Diffusion coefficient of an exclusion process whose hops depend on four neighbours

Each site of an infinite chain is empty (0) or holds a particle (1). Strings of adjacent sites change at these rates:
001000 ⇌ 000100: 5 both ways
001001 ⇌ 000101: 5 both ways
001010 ⇌ 000110: 1 both ways
011000 ⇌ 010100: 1 both ways
011011 ⇌ 010111: 3 both ways
101000 ⇌ 100100: 5 both ways
101001 ⇌ 100101: 5 both ways
101011 ⇌ 100111: 1 both ways
111001 ⇌ 110101: 1 both ways
111010 ⇌ 110110: 3 both ways
111011 ⇌ 110111: 1 both ways
In equilibrium the sites are independent, and 0, 1 have probabilities 1/3, 2/3. Particles are conserved, so there is no gap: if nothing else is conserved, hydrodynamics predicts that a wave of small wave number k relaxes at the rate Dk². Bound the Green–Kubo coefficient D.

Bounds are rounded outwards (lower ones down, upper ones up). Percentages come from the printed bounds, and the one after “at least” is rounded down.

The density is 2/3, and the particle number's variance per site is χ = 2/9. By the Varadhan–Spohn formula, Dχ is the infimum of ΣPc(d + δG)². The sum is over the forward moves, of probability P, rate c and particle displacement d, and δG is the change in any weighted count G of local patterns. G = 0 gives Dχ ≤ (2/729)(5) + (4/729)(5) + (4/729) + (4/729) + (16/729)(3) + (4/729)(5) + (8/729)(5) + (16/729) + (16/729) + (16/729)(3) + (32/729) = 86/243, so D ≤ 43/27.

Upper bounds. Let N count a pattern, with * for any site. Scaling one count optimally removes b²/A, where b = ΣPc·d·δG and A = ΣPc·δG². For G = N(1*11) − N(11*1), the flux Pc splits by (d, δG) as (1, −1): 16/729, (1, 0): 1330/6561, (1, 1): 688/6561, (1, 2): 160/6561. The distinct gains from a pattern of up to 5 sites that contains no 0, alone or less its mirror image:
G | b | A | D ≤
N(1*11) | 16/243 | 320/2187 | 1.460
N(1**11) | −8/2187 | 0.2516 | 1.593
N(1*111) | 256/6561 | 1088/6561 | 1.552
N(1*11) − N(11*1) | 32/243 | 1472/6561 | 1.245
N(1**11) − N(11**1) | −16/2187 | 304/2187 | 1.591
N(1*111) − N(111*1) | 512/6561 | 0.1442 | 1.403
Together, N(1*11) − N(11*1), N(1**11) − N(11**1) and N(1*111) − N(111*1) have A = [[13248,−3888,7296], [−3888,8208,1952], [7296,1952,8512]]/59049 and b = (32/243, −16/2187, 512/6561). The weights −A⁻¹b = (−0.917, −0.465, 0.351) remove b·A⁻¹b, and give D ≤ 1.188.

Lower bounds. Take other reversible rates a, of either sign, on the same moves, such that forward minus backward rates in a window equal h(window less its last site) − h(window less its first). Then ΣPa·δG = 0 for every G, and Cauchy–Schwarz gives Dχ ≥ (ΣPad)²/Σ(Pa²/c).
With each rule padded to 6 sites, take a = −2 for 001000→000100, −1 for 001001→000101, −1 for 001010→000110, −1 for 011000→010100, 1 for 011011→010111, −1 for 101000→100100, 1 for 101011→100111, 1 for 111001→110101, 1 for 111010→110110, 2 for 111011→110111, and otherwise 0. Then h = −2[**1**] + [**1*1] + [**11*] − [*1**1] + [*11**] − [1**1*] + [1*1**], where brackets test a pattern. So Dχ ≥ (4/27)²/(2728/10935), and D ≥ 135/341.

Optimizing over all patterns, or all such rates, within a window:
sites | independent choices of a | D ≥ | D ≤ | seconds
2 | – | – | 1.593 | <0.01
3 | – | – | 1.593 | <0.01
4 | – | – | 1.245 | <0.01
5 | – | – | 1.188 | 0.01
6 | 1 | 0.3958 | 1.040 | 0.03
7 | – | – | 1.006 | 0.2
8 | 1 | 0.3958 | 0.9817 | 0.6
10 | 7 | 0.5502 | – | 1

So 0.5502 ≤ D ≤ 0.9817, a width of 44% of the upper bound. The uncorrelated estimate G = 0 is too high by at least 62%. With the same rates at other densities (a on 8 sites, G on 7):
density | bound from G = 0 | D ≥ | D ≤
2/11 | 3.587 | 2.633 | 3.356
2/5 | 2.306 | 0.3101 | 1.619
6/7 | 1.367 | 0.8484 | 1.176
18/19 | 1.178 | 0.9582 | 1.143